The N5–C6 π bond order in 1,2,4,5-tetrazine from energy bounds alone

1,2,4,5-Tetrazine, C₂H₂N₄, is the planar ring N–N–CH–N–N–CH, numbered 1 to 6 in that order. The ring atoms lie on a circle in the yz plane, with z pointing from its centre to the middle of N1–N2 and numbers increasing from +z towards +y, and outside bonds are radial. Its bonds, and their symmetric copies, are N1–N2 = 1.31, N2–C3 = 1.33 and C–H = 1.09 Å. Ĥ is the Coulomb Hamiltonian of 6 π electrons (36 more are frozen) in 6 orbitals: π₁² π₂² π₃² of Hartree–Fock (RHF) in cc-pVDZ, and the 3 virtual π combinations closest to the STO-3G space. Its rounded integrals define a finite-basis problem, not the continuum one. Energies are in mEh, with totals counted from E(RHF) = −294.611 Eh. The Fock levels are π₁ −645, π₂ −489, π₃ −436 (31% each on C3 and C6), π₄ 112, π₅ 164 (35% each on C3 and C6) and π₆ 373 (19% each on C3 and C6). Percentages are uncertified weights of orbitals on atoms and, below, of vectors in excitations i → a of the RHF determinant (only the largest are listed).

ψ is the lowest of 52 ¹Ag states (in D₂h), and A is the N5–C6 π bond order, ½(u†v + v†u) summed over spin, for their atomic p_x orbitals u and v, averaged over its D₂h images. Operators are projected on these states. Atomic orbitals are the valence STO-3G functions, projected on the active orbitals and Löwdin-orthogonalized. Enclose ⟨A⟩ in ψ from the concavity of the lowest energy of Ĥ + λA, using a sharp floor under the second level and these trial states, found anew at each λ in fixed orbitals: configuration interaction truncated by excitation rank. Bounds are rounded outwards. Widths are taken from the printed bounds; other table entries, intermediate steps and diagnostics use unrounded values.

As exceptions, the worked example's bounds on ⟨A⟩, its δ, each λ* and ratios quoted in the text come from the printed numbers. The Ritz bound U is rounded up, and Temple's L down.

Shell by shell, RHF gives 2×0.1617 (π₁) + 2×0.1709 (π₃) ≈ 0.665. A's spectrum lies between A₋ = −0.71 and A₊ = 0.71. With ψ as a trial state, the lowest ¹Ag level of Ĥ + λ(A − 0.67) obeys E₀(λ) ≤ E₀(0) + λ(⟨A⟩ − 0.67). So ⟨A⟩ is enclosed by a Ritz bound U ≥ E₀(0) and Temple's L = E − σ²/(β − E) ≤ E₀(±λ), where E and σ are a trial state's mean energy and spread. β is the second level (at λ = 0, 25% π₃ → π₆) rounded down, and is proved by an untimed Cholesky factorization after lifting the lowest state. λ is in mEh.

CISDT (34 functions) has U = −83.9. At λ = 200, L = −94.37 − 95.876²/(199 + 94.37) ≈ −125.8, so ⟨A⟩ ≥ 0.67 + (−125.8 + 83.9)/200 ≈ 0.46. At λ = −1000, L = −72.99 − 65.265²/(559 + 72.99) ≈ −79.8, so ⟨A⟩ ≤ 0.67 + (−83.9 + 79.8)/1000 ≈ 0.67.
λ | E | σ | β | L | ⟨A⟩
−2000 | −87.6 | 56.9 | 558 | −92.6 | ≤ 0.68
−1000 | −73.0 | 65.3 | 559 | −79.8 | ≤ 0.67
−500 | −73.0 | 73.3 | 490 | −82.6 | ≤ 0.67
−200 | −77.6 | 80.6 | 377 | −92.0 | ≤ 0.72
0 | −83.9 | 87.1 | 292 | −104.2 | –
50 | −86.1 | 89.1 | 270 | −108.4 | ≥ 0.18
100 | −88.5 | 91.2 | 246 | −113.4 | ≥ 0.37
200 | −94.4 | 95.9 | 199 | −125.8 | ≥ 0.46
500 | −125.0 | 116 | 47 | −203.9 | ≥ 0.43
1000 | −302.2 | 162 | −177 | −511.2 | ≥ 0.24

Summed over excited states, the uncertified curvature −E₀″(0) is χ = 2×0.0890²/382 (25% π₃ → π₆) + 2×0.0573²/538 (22% π₂ π₃ → π₄ π₅) + 2×0.0651²/604 (29% π₁ → π₅) + 2×0.0840²/811 (27% π₂ π₃ → π₄ π₅) + … ≈ 0.000117. If the uncertainty δ = U − L(0) = 20.3 and χ stayed constant, ±λ would give a width of 2δ/λ + χλ, which is least, 0.14, at λ* = √(40.6/0.000117) ≈ 590. At the two best λ, though, E − L is 31 and 6.7. Of the actual 0.21, rounding aside, about 62% comes from the errors of L, 23% from curvature and the rest from the error of U. Upper bounds E cannot replace L: doing so at λ = ±50 would claim [0.6271, 0.6321], and miss the true 0.6224.

For each trial space, trying round λ in a range set by λ*, the excitation gap and A's spread, and with the width in units of 0.0427, the distance from RHF's 0.6651 to the uncertified true 0.6224:
trial | dimension | ms each | δ | λ* | best λ tried | lower | upper | width
RHF | 1 | <0.1 | 240 | 2000 | 200, −2000 | A₋ | A₊ | 33
CISD | 18 | 0.1 | 24 | 640 | 200, −1000 | 0.43 | 0.67 | 5.6
CISDT | 34 | 0.1 | 20 | 590 | 200, −1000 | 0.46 | 0.67 | 4.9
CISDTQ | 49 | 0.1 | 0.44 | 87 | ±100 | 0.610 | 0.632 | 0.52
CISDTQ5 | 51 | 0.1 | 0.44 | 87 | ±100 | 0.610 | 0.632 | 0.52

From CISDT to CISDTQ5, δ shrinks 45-fold and the width 9.5-fold. The RHF value, 0.6651, is first excluded by CISDTQ, and that proves that correlation in this space lowers ⟨A⟩ by 0.033 to 0.056. Of the uncertified shift, −0.0427, changes of occupation (chiefly π₁ −0.045, π₂ −0.111, π₃ −0.092, π₄ +0.116 and π₅ +0.089) supply −0.0448. The other 0.0021 is off-diagonal, A_pq times the density matrix, with its largest term from π₁–π₅ (2×0.0715×0.0148 ≈ 0.0021).